Weighted Anderson clusters for a spin-½ Heisenberg strip with two sites, one triangle and five squares per cell

Each cell n ∈ ℤ has spins aₙ and bₙ of length ½ (ħ = 1), and

H = Σₙ [aₙ·aₙ₊₁ + aₙ·bₙ₊₁ + bₙ·aₙ₊₂ + aₙ·aₙ₊₂ + bₙ·bₙ₊₂].

Bound the ground-state energy per cell, e, by sharing each coupling among its copies in a finite cluster, equally and then optimally.

Gaps come from the printed, rounded bounds.

If the translates of K add up to H, then e is at least K's lowest level. All bounds are verified and rounded outwards. On the consecutive sites a₁, b₁, a₂, b₂, a₃, b₃ (written a₁…b₃), equal shares give

K = (1/2) (a₁·a₂ + a₂·a₃ + a₁·b₂ + a₂·b₃) + b₁·a₃ + a₁·a₃ + b₁·b₃.

The sectors of K begin at −1.9662 for total spin 0 (5 multiplets), −1.703 for 1 (9), −0.670 for 2 (5) and 1.25 for 3 (1). So e ≥ −1.967.

The lowest multiplet has ⟨a₁·a₂⟩ = 0.13 and ⟨a₂·a₃⟩ = −0.42; ⟨a₁·b₂⟩ = −0.66 and ⟨a₂·b₃⟩ = −0.52. To first order, moving part of a positive coupling to a copy with a higher mean raises the level. Optimizing and rounding gives

K = 0.9 a₁·a₂ + 0.1 a₂·a₃ + 0.3 a₁·b₂ + 0.7 a₂·b₃ + b₁·a₃ + a₁·a₃ + b₁·b₃.

The sectors of K begin at −1.83904 for total spin 0, −1.826 for 1, −0.591 for 2 and 1.25 for 3. So e ≥ −1.840. This cluster's −1.837 in the table below uses the shares before rounding.

Matrix-product states of bond dimension χ give e ≤ −0.985 (χ = 2), −1.149 (χ = 4), −1.239 (χ = 8), −1.302 (χ = 16), −1.324 (χ = 32) and −1.329 (χ = 48). For 10 of the 18 clusters tried, picked by their results, the table has the lower bound with equal shares, that level's total spin, and the bound with optimized shares. A gap is the distance to −1.329 as a fraction of |e| ≈ 1.329.

cluster | spins | states | equal shares | total spin | gap | optimized | gap | time
a₁…b₃ | 6 | 64 | −1.967 | 0 | 48% | −1.837 | 38% | 0.03 s
b₁…b₄ | 7 | 128 | −1.766 | ½ | 33% | −1.721 | 29% | 0.03 s
a₁…b₄ | 8 | 256 | −1.794 | 0 | 35% | −1.709 | 29% | 0.09 s
b₁…b₅ | 9 | 512 | −1.673 | ½ | 26% | −1.547 | 16% | 0.08 s
a₁…b₅ | 10 | 1024 | −1.563 | 1 | 18% | −1.482 | 12% | 0.3 s
b₁…b₆ | 11 | 2048 | −1.535 | ½ | 16% | −1.458 | 9.7% | 0.3 s
a₁…b₆ | 12 | 4096 | −1.534 | 0 | 15% | −1.451 | 9.2% | 1 s
a₁…a₇ | 13 | 8192 | −1.511 | ½ | 14% | −1.448 | 9.0% | 2 s
b₁…b₇ | 13 | 8192 | −1.511 | ½ | 14% | −1.447 | 8.9% | 2 s
b₁…a₈ | 14 | 16384 | −1.518 | 0 | 14% | −1.444 (unconverged) | 8.7% | 10 s

So −1.444 ≤ e ≤ −1.329. The lower bound comes from the row b₁…a₈, by a separate certificate that is not printed. Optimized, a₁…b₅ already beats the −1.511 of 13 spins with equal shares.

On b₁…b₇, the rounded shares below, listed from left to right, prove e ≥ −1.447. At the optimum, some state of the lowest level gives all copies of a term one mean. The means are uncertified.

term | copies' means at equal shares | new shares | common mean at the optimum | trial state
aₙ·aₙ₊₁ | −0.26, 0.06, −0.19, 0.06, −0.26 | 0.08, 0.26, 0.32, 0.26, 0.08 | −0.097 | −0.097
aₙ·bₙ₊₁ | −0.38, −0.21, −0.32, −0.23, −0.45 | 0.12, 0.22, 0.33, 0.25, 0.08 | −0.335 | −0.294
bₙ·aₙ₊₂ | −0.45, −0.23, −0.32, −0.21, −0.38 | 0.08, 0.25, 0.33, 0.22, 0.12 | −0.335 | −0.364
aₙ·aₙ₊₂ | −0.37, −0.35, −0.35, −0.37 | 0.22, 0.28, 0.28, 0.22 | −0.321 | −0.275
bₙ·bₙ₊₂ | −0.43, −0.43, −0.26, −0.43, −0.43 | 0.13, 0.22, 0.3, 0.22, 0.13 | −0.359 | −0.300

Periodic rings have the uncertified energies per cell −1.3625 for 6 cells (inside [−1.444, −1.329]), −1.4331 for 7 (inside) and −1.3216 for 8 (above).

With coupling J on bₙ·bₙ₊₂, the cluster a₁…b₃ has these rounded best shares. The upper bounds use χ ≤ 16.

J | equal-share bound | shares of aₙ·aₙ₊₁ | aₙ·bₙ₊₁ | e ≥ | e ≤
0.25 | −1.725 | 0.6, 0.4 | 1, 0 | −1.707 | −1.122
0.5 | −1.777 | 0.75, 0.25 | 0.75, 0.25 | −1.750 | −1.173
1.5 | −2.240 | 0.75, 0.25 | 0.25, 0.75 | −2.083 | −1.449
2 | −2.557 | 0.7, 0.3 | 0.2, 0.8 | −2.415 | −1.615